Particular solutions in a convex pentagon

The vertices are A(0, 0), B(1, 0), C(2, 2), D(1, 2) and E(0, 1), anticlockwise. Enclose the lowest eigenvalues of the continuum −∇² with hard walls.

Bounds are rounded outwards (lower ones down, upper ones up), and the relative error ε is rounded up.

In polar coordinates about a corner, with θ = 0 on the next side and continuous across the polygon, write [ν] = J_ν(3.05r) sin νθ. If ν is a multiple of 180°/angle, this vanishes on both adjacent sides. The sum u of the terms below solves −∇²u = 3.05²u exactly, and is fitted to be small on the walls. Every fit starts from an accurate finite-element estimate of the level.

corner | angle | terms | r, θ at (0.8, 1) | value there
A | 90° | −0.7[2] + 1.81[4] | 1.281, 51.3° | −0.471
B | 116.57° | 2.09[1.544] − 0.8[3.088] + 2.19[4.633] | 1.020, 37.9° | 0.619
C | 63.43° | 3.61[2.838] + 2.6[5.675] | 1.562, 39.8° | 0.994
D | 135° | 0.47[4/3] − 1.77[8/3] + 0.16[4] + 2.32[16/3] | 1.020, 33.7° | −0.544
E | 135° | 1.92[4/3] + 2.03[8/3] − 1.25[4] − 0.28[16/3] | 0.8000, 90.0° | 0.402

side | u at its midpoint, corner by corner | proved bound on its size along the side
AB | −1.2751 + 0.3249 + 0.9513 = 0.0011 | 0.011
BC | 0.5854 + 0.3098 − 0.8914 = 0.0038 | 0.014
CD | 0.147 + 0.448 − 0.596 = −0.001 | 0.028
DE | −0.7053 − 0.7031 + 1.4234 = 0.0150 | 0.018
EA | 1.0219 − 1.4510 + 0.4304 = 0.0013 | 0.015

On the disc of radius 0.55 about (0.8, 1), the angular mean of u is 1.000 J₀(3.05r), whose square integrates to 1.000²π×0.55²(J₀² + J₁²), with J₀ = 0.411 and J₁ = 0.576 at the rim. So ‖u‖ ≥ 0.689. Then ε = (wall maximum)√area/‖u‖ ≤ 0.028√2.5/0.689 ≤ 0.065, and Moler–Payne puts a level between 3.05²/(1 ± ε), in [8.73, 9.95]. It is λ₁, since finite elements prove λ₂ ≥ 16.2. Longer sums, with the wavenumber refitted, give:

terms | relative error ε | lower | upper | time
16 | 0.017 | 9.18 | 9.51 | 0.1 s
24 | 0.0015 | 9.326 | 9.355 | 0.2 s
32 | 2.6×10⁻⁵ | 9.34020 | 9.34069 | 0.3 s
40 | 1.5×10⁻⁶ | 9.340431 | 9.340460 | 0.3 s
48 | 1.7×10⁻⁷ | 9.3404438 | 9.3404471 | 0.4 s

With one corner left out and all 32 terms placed at the others, ε is 0.028 without E (ν = 4/3), 0.014 without D (ν = 4/3), 0.011 without B (ν = 1.544), 0.00015 without A (ν = 2) and 7.4×10⁻⁵ without C (ν = 2.838).

Higher levels are enclosed in the same way, and numbered by finite-element bounds on their neighbours.

level | the one before ≤ | the next ≥ | ε, 48 terms | enclosure
2 | 9.35 | 26.0 | 5.9×10⁻⁷ | 16.391288 to 16.391308
3 | 16.4 | 29.4 | 8.0×10⁻⁷ | 26.359441 to 26.359484
4 | 26.4 | 38.3 | 5.5×10⁻⁷ | 29.865652 to 29.865686